Anticommutation bounds for the Kitaev–Heisenberg model on a ring of 9 with one edge capped

With Pauli matrices X, Y, Z on 10 sites, H is the sum of
2XᵢXⱼ − YᵢYⱼ − ZᵢZⱼ on i–j = 1–2, 6–7, 8–9
−XᵢXⱼ + 2YᵢYⱼ − ZᵢZⱼ on i–j = 1–9, 2–10, 3–4, 5–6, 7–8
−XᵢXⱼ − YᵢYⱼ + 2ZᵢZⱼ on i–j = 1–10, 2–3, 4–5
Bound its lowest eigenvalue E₀.

Bounds, including those on the stars' eigenvalues, are rounded outwards (lower ones down, upper ones up). Percentages come from the printed bounds.

The 33 terms alone give E₀ ≥ −11×2 − 22×1 = −44. If strings P anticommute in pairs, (Σ cP)² = Σ c². Split H into such groups, and add up their minima:
  2X₁X₂ + 2Y₁Y₉ + 2Z₁Z₁₀ ≥ −√12
  −Y₁Y₂ − Z₂Z₁₀ − X₂X₃ ≥ −√3
  −Z₁Z₂ − X₂X₁₀ − Y₁Y₁₀ ≥ −√3
  2X₆X₇ + 2Y₅Y₆ ≥ −√8
  −Y₆Y₇ − X₅X₆ ≥ −√2
  −Z₆Z₇ − X₇X₈ ≥ −√2
  2X₈X₉ + 2Y₇Y₈ ≥ −√8
  −Y₈Y₉ − Z₇Z₈ ≥ −√2
  −Z₈Z₉ − X₁X₉ ≥ −√2
  −Z₁Z₉ − X₁X₁₀ ≥ −√2
  2Y₂Y₁₀ + 2Z₂Z₃ ≥ −√8
  −X₃X₄ − Y₂Y₃ ≥ −√2
  2Y₃Y₄ + 2Z₄Z₅ ≥ −√8
  −Z₃Z₄ − X₄X₅ ≥ −√2
  −Z₅Z₆ − Y₄Y₅ ≥ −√2
So E₀ ≥ −√12 − 2×√3 − 4×√8 − 8×√2 ≥ −29.556.

Halving some terms between two groups does better:
  X₁X₂ + 2Y₁Y₉ + 2Z₁Z₁₀ ≥ −3
  X₁X₂ + 2Y₂Y₁₀ + 2Z₂Z₃ ≥ −3
  −0.5Y₁Y₂ − Z₁Z₉ − X₁X₁₀ ≥ −1.5
  −0.5Y₁Y₂ − Z₂Z₁₀ − X₂X₃ ≥ −1.5
  −0.5Z₁Z₂ − X₁X₉ − Y₁Y₁₀ ≥ −1.5
  −0.5Z₁Z₂ − X₂X₁₀ − Y₂Y₃ ≥ −1.5
  2X₆X₇ + 2Y₅Y₆ ≥ −√8
  −Y₆Y₇ − Z₅Z₆ ≥ −√2
  −Z₆Z₇ − X₅X₆ ≥ −√2
  2X₈X₉ + 2Y₇Y₈ ≥ −√8
  −Y₈Y₉ − Z₇Z₈ ≥ −√2
  −Z₈Z₉ − X₇X₈ ≥ −√2
  −X₃X₄ − Y₄Y₅ ≥ −√2
  2Y₃Y₄ + 2Z₄Z₅ ≥ −√8
  −Z₃Z₄ − X₄X₅ ≥ −√2
So E₀ ≥ −2×3 − 4×1.5 − 3×√8 − 6×√2 ≥ −28.971.

Or split H into stars, each with half of each of one site's bonds. Their lowest eigenvalues are at least −3.346 for {1,2} and −2.68 for {3…10}, so E₀ ≥ −28.132.

From above, take a stabilizer state with X₁X₉ = X₂X₁₀ = X₃X₄ = X₅X₆ = X₇X₈ = +1 and Y₁Y₉ = Y₂Y₁₀ = Y₃Y₄ = Y₅Y₆ = Y₇Y₈ = −1. Then Z₁Z₉ = −X₁X₉·Y₁Y₉ = +1, Z₂Z₁₀ = −X₂X₁₀·Y₂Y₁₀ = +1, Z₃Z₄ = −X₃X₄·Y₃Y₄ = +1, Z₅Z₆ = −X₅X₆·Y₅Y₆ = +1 and Z₇Z₈ = −X₇X₈·Y₇Y₈ = +1. The other 18 terms average 0, as each anticommutes with one of these (X₁X₂ with Y₁Y₉, Y₁Y₂ with X₁X₉, Z₁Z₂ with X₁X₉, X₆X₇ with Y₅Y₆, Y₆Y₇ with X₅X₆, Z₆Z₇ with X₅X₆, X₈X₉ with Y₁Y₉, Y₈Y₉ with X₁X₉, …). So E₀ ≤ −5×2 − 10×1 = −20.

Diagonalization certifies −23.01117 ≤ E₀ ≤ −23.01116. Relative to that upper bound, the groups are 26% off, the stars 22% and the stabilizer state 13%. A moment bound minimizes ⟨H⟩ requiring only ⟨O†O⟩ ≥ 0, for O in the span of 1 and:
  the 30 single Paulis (135 moments after symmetry): E₀ ≥ −38.090, 66% off
  the 33 terms, knowing only which anticommute (Lovász): E₀ ≥ −28.971, 26% off
  the terms, with their true products (435 moments, 0.1 s): E₀ ≥ −25.665, 12% off
  + all strings on a site or bond (996 moments, 0.6 s): E₀ ≥ −23.799, 3.4% off
  + products of touching terms (3369 moments, 13 s): E₀ ≥ −23.419, 1.8% off

Uncertified means of each type of term:
term | Lovász | last relaxation | a ground state
XX on 1–2, 6–7, 8–9 | −0.582 | −0.452 | −0.335
YY on 1–2, 6–7, 8–9 | 0.582 | 0.363 | 0.265
ZZ on 1–2, 6–7, 8–9 | 0.582 | 0.320 | 0.175
XX on 1–9, 2–10, 3–4, … | 0.691 | 0.532 | 0.781
YY on 1–9, 2–10, 3–4, … | −0.691 | −0.628 | −0.803
ZZ on 1–9, 2–10, 3–4, … | 0.691 | 0.571 | 0.782
XX on 1–10, 2–3, 4–5 | 0.680 | 0.489 | 0.242
YY on 1–10, 2–3, 4–5 | 0.680 | 0.598 | 0.317
ZZ on 1–10, 2–3, 4–5 | −0.680 | −0.601 | −0.360